Lowest level of a dodecomino with free, attractive and repulsive walls

· · A · ·
B C D E F
G H I J K
L · · · ·

In the union of these 12 unit squares, a particle has the energy ∫|∇ψ|² + ∮αψ², so that ∂ψ/∂n + αψ = 0 on the boundary. Here α = 2 along the top of BC; α = −1.5 along the left of BGL and the right of FK; and α = 0 (free, or Neumann) on every other wall. Bound the lowest eigenvalue λ, in the continuum, and decide its sign. Then bound the probabilities of some well-occupied squares.

Bounds, including those on probabilities, are rounded outwards (lower ones down, upper ones up). Gaps and the probabilities' ranges come from the printed numbers.

A constant ψ gives λ ≤ (2×2 − 1.5×5)/12 = −7/24. Along a straight run of squares, the energy per unit probability is at least the lowest level of an interval with the same length and end coefficients.

direction | runs | length | α at the ends | level ≥
along x | A | 1 | 0, 0 | 0
along x | BCDEF, GHIJK | 5 | −1.5, −1.5 | −2.2550
along x | L | 1 | −1.5, 0 | −2.6303
along y | ADI | 3 | 0, 0 | 0
along y | BGL | 3 | 0, 2 | 0.2023
along y | CH | 2 | 0, 2 | 0.3997
along y | EJ, FK | 2 | 0, 0 | 0

No square's two runs are cheaper than L's, so slicing gives λ ≥ −2.428.

From above, try a piecewise bilinear ψ with these corner values:

 ·  ·  0  0  ·  ·
 0  0  0  1  4 19
 0  0  0  1  4 19
 0  0  0  1  4 19
 0  0  ·  ·  ·  ·

Summed over A to L, ∫|∇ψ|² = (4 + 0 + 0 + 6 + 54 + 1350 + 0 + 0 + 6 + 54 + 1350 + 0)/6 = 1412/3 and ∫ψ² = (4 + 0 + 0 + 12 + 252 + 5436 + 0 + 0 + 12 + 252 + 5436 + 0)/36 = 2851/9. The integral of ψ² is 722 where α = −1.5 and 0 where α = 2. So λ ≤ −5511/2851 ≤ −1.933.

Hersch's method gives each shared edge its own number p, and adds p∫ψ² over that edge to the energy on one side and −p∫ψ² on the other, which changes nothing in total. Each square then separates into intervals with these Robin coefficients at their ends (α at walls), and λ is at least the lowest square's level. The table gives each interval's two coefficients and its ground state, with rounded constants and coordinates measured within the square, and adds up the exact levels, each rounded down.

square | x ends: ground state | y ends: ground state | level ≥
A | (0, 0): 1 | (−1.36, 0): cosh(1.50(1−y)) | −2.2559
B | (−1.5, 1.49): cosh(1.50(1−x) + 2.8) | (−0.67, 2): sinh(0.0832(1−y) + 0.042) | −2.2516 − 0.0070 = −2.2586
C | (−1.49, 1.3): cosh(1.50(1−x) + 1.3) | (−0.67, 2): sinh(0.0832(1−y) + 0.042) | −2.2520 − 0.0070 = −2.2590
D | (−1.3, −0.77): cosh(1.62(1−x) − 0.52) | (−0.36, 1.36): sin(0.617(1−y) + 0.43) | −2.6273 + 0.3802 = −2.2471
E | (0.77, −1.44): cosh(1.49x + 0.57) | (−0.04, 0): cosh(0.201(1−y)) | −2.2127 − 0.0406 = −2.2533
F | (1.44, −1.5): cosh(1.50x + 1.9) | (0, 0): 1 | −2.2596
G | (−1.5, 1.66): sinh(1.49(1−x) + 1.5) | (−0.42, 0.67): sinh(0.170(1−y) + 0.26) | −2.2259 − 0.0290 = −2.2549
H | (−1.66, 1.4): cosh(1.67(1−x) + 1.2) | (0, 0.67): cos(0.737y) | −2.7902 + 0.5438 = −2.2464
I | (−1.4, −0.39): cosh(1.60(1−x) − 0.25) | (0, 0.36): cos(0.566y) | −2.5626 + 0.3206 = −2.2420
J | (0.39, −1.43): cosh(1.51x + 0.26) | (0, 0.04): cos(0.199y) | −2.2926 + 0.0394 = −2.2532
K | (1.43, −1.5): cosh(1.50x + 1.8) | (0, 0): 1 | −2.2613
L | (−1.5, 0): cosh(1.62(1−x)) | (0, 0.42): cos(0.606y) | −2.6303 + 0.3672 = −2.2631

Hence λ ≥ −2.2631, set by L. Subdividing tightens this. Each row below uses the optimal p on its grid for the lower bound, and Rayleigh–Ritz with piecewise biquadratic functions for the upper one. The best trial state's kinetic energy is 2.18. Graded parts grow as 1:3:5:… from both ends.

parts per side | numbers p | functions | lower | upper | gap/kinetic energy | time
1 | 15 | 67 | −2.2600 | −2.2371 | 1.1% | 6 ms
2 equal | 78 | 229 | −2.2540 | −2.2491 | 0.22% | 20 ms
4 graded | 348 | 841 | −2.25116 | −2.25016 | 0.046% | 30 ms
8 graded | 1464 | 3217 | −2.25061 | −2.25040 | 0.0096% | 0.1 s
16 graded | 6000 | 12577 | −2.250480 | −2.250432 | 0.0022% | 0.7 s

The attraction pulls λ below zero, which the constant trial state is the first to prove.

Add a potential ±v where the ground state has probability P. As a trial state it gives λ(±v) ≤ λ ± vP, so with λ ≤ −2.250432, Hersch's lower bounds on λ(+v) and λ(−v) confine P.

place | v | λ(+v) ≥ | λ(−v) ≥ | proved range of P | best trial state
K | 0.01 | −2.248419 | −2.254317 | 20.1% to 38.9% | 32.1%
F | 0.01 | −2.248421 | −2.254312 | 20.1% to 38.8% | 32.0%
L | 0.005 | −2.249791 | −2.251963 | 12.8% to 30.7% | 19.5%
G | 0.01 | −2.249795 | −2.251940 | 6.3% to 15.1% | 9.6%